²⁸Si in the d5/2–s1/2 shell model with pairing and quadrupole forces, spin 6

²⁸Si is modelled as six protons and six neutrons outside an inert ¹⁶O core, in the finite basis of the orbits 0d5/2 and 1s1/2 at ε = 0 and 0.9 MeV. They interact only through isovector pairing of time-reversed states, with G = 0.5 MeV (so that a J = 0 pair in one orbit gains (j + ½)G), and the force −0.4 MeV·(r₁r₂/b²)² P₂(cos θ₁₂) between distinct nucleons, for oscillator orbitals of length b. Bound E, the lowest of the 8 levels with spin I = 6.

After allowing for any numerical error, bounds are rounded outwards (lower ones down, upper ones up). Gaps come from the printed numbers.

Diagonal elements of the interaction V, in MeV:
d5/2–d5/2, J = 0…5: −2.62, −0.74, −0.11, 0.46, 0.56, −0.40
d5/2–s1/2, J = 2, 3: 0.16, −0.80 (T = 0) and −0.16, 0.80 (T = 1)
s1/2–s1/2, J = 0, 1: −0.50, 0
Between J = 0 pairs in d5/2, s1/2, V ≈ [−2.62, −2.25; −2.25, −0.50].

Average over all determinants of protons (d5/2)⁶, neutrons (d5/2)⁶. Pair counts times means of the unrounded V, isospin 0 then 1, are 21·(−0.160) + 45·0.124 for d5/2–d5/2. With Σε = 0, this centroid, taken without regard to spin, is 2.22.

H is the sum over 66 pairs of V + (ε₁ + ε₂)/11, whose lowest eigenvalues, with their (J, T), are at least −4.003 (0, 1), −1.444 (3, 0), −1.335 (1, 0), −0.899 (2, 1) and −0.401 (5, 0). So E ≥ 66·(−4.003) ≥ −264.20. By Yang's bound one pair state holds at most 12·6/(2·16) = 9/4 pairs, so filling the multiplets gives E ≥ (27/4)·(−4.003) + (63/4)·(−1.444) + (27/4)·(−1.335) + (135/4)·(−0.899) + 3·(−0.401) ≥ −90.32.

Minimizing ⟨H⟩ over two-body density matrices that obey necessary conditions gives a lower bound. Coupled to good angular momentum, the matrix has 16 entries, with ⟨I²⟩ = 42 (which fixes the spin only on average). D, Q and G require ⟨O†O⟩ ≥ 0 for O = aa, a†a† and a†a, and T1 and T2 require ⟨O†O + OO†⟩ ≥ 0 for a†a†a† and a†a†a, in blocks labelled by the rank and isospin of O. Where a row's optimum clearly violates a block not yet imposed, one is named.
conditions | blocks, largest size | E ≥ | gap | violated eigenvalue | time
D | 8, 2 | −156.56 | 4017% | G(1, 0): −8.5 | 10 ms
DQ | 16, 2 | −3.87 | 246% | G(1, 0): −0.52 | 20 ms
DG | 20, 3 | −4.25 | 256% | Q(0, 1): −0.18 | 30 ms
DQG | 28, 3 | 1.73 | 108% | T2(3/2, 1/2): −0.097 | 30 ms
+T1 | 40, 6 | 1.73 | 108% | T2(3/2, 1/2): −0.097 | 50 ms
+T2 | 55, 18 | 3.48 | 65% | – | 90 ms
From above, diagonalization (12 states, 10 ms) gives 6.11. So 3.48 ≤ E ≤ 6.11 MeV, with the lower bound from the +T2 row, whose own certificate isn't printed. Gaps to that upper bound are shares of 4.05 MeV, the depth of V's lowest eigenvalue.

In the trial state, the DQG certificate's squares make up its gap of 4.38 MeV (G 62%, Q 38%). Of its 12 G blocks, these matter most. Listed, from unrounded values, are the lowest eigenvalue at the DQ optimum, the MeV lost if the block is dropped, its squares' value in the trial state, and the main transitions in its leading square.
block | eigenvalue | loss | value | transitions
(0, 1) | −0.21 | 1.8 | 0.004 | 79% d5/2→d5/2, 21% s1/2→s1/2
(1, 0) | −0.52 | 0.87 | 0.96 | 100% s1/2→s1/2
(1, 1) | −0.20 | 0.70 | 1.45 | 81% d5/2→d5/2, 19% s1/2→s1/2
(2, 0) | −0.15 | 0.025 | 0.29 | 55% d5/2→s1/2, 45% s1/2→d5/2

The orbits' occupations (uncertified), and the number of pairs in the fullest J = 0 isotriplet:
optimum | d5/2 | s1/2 | pairs
DQ | 9.04 | 2.96 | 4.30
DQG | 8.84 | 3.16 | 2.95
+T1 | 8.84 | 3.16 | 2.95
+T2 | 8.88 | 3.12 | 2.57
diagonalization | 8.78 | 3.22 | 1.84

With ⟨H⟩ ≤ 6.11 added, the last rung proves that the lowest state has, on average, 8.01 to 9.84 nucleons in d5/2 and 2.16 to 3.99 in s1/2. So d5/2 holds at least 2.16 fewer than the 12 of simple filling.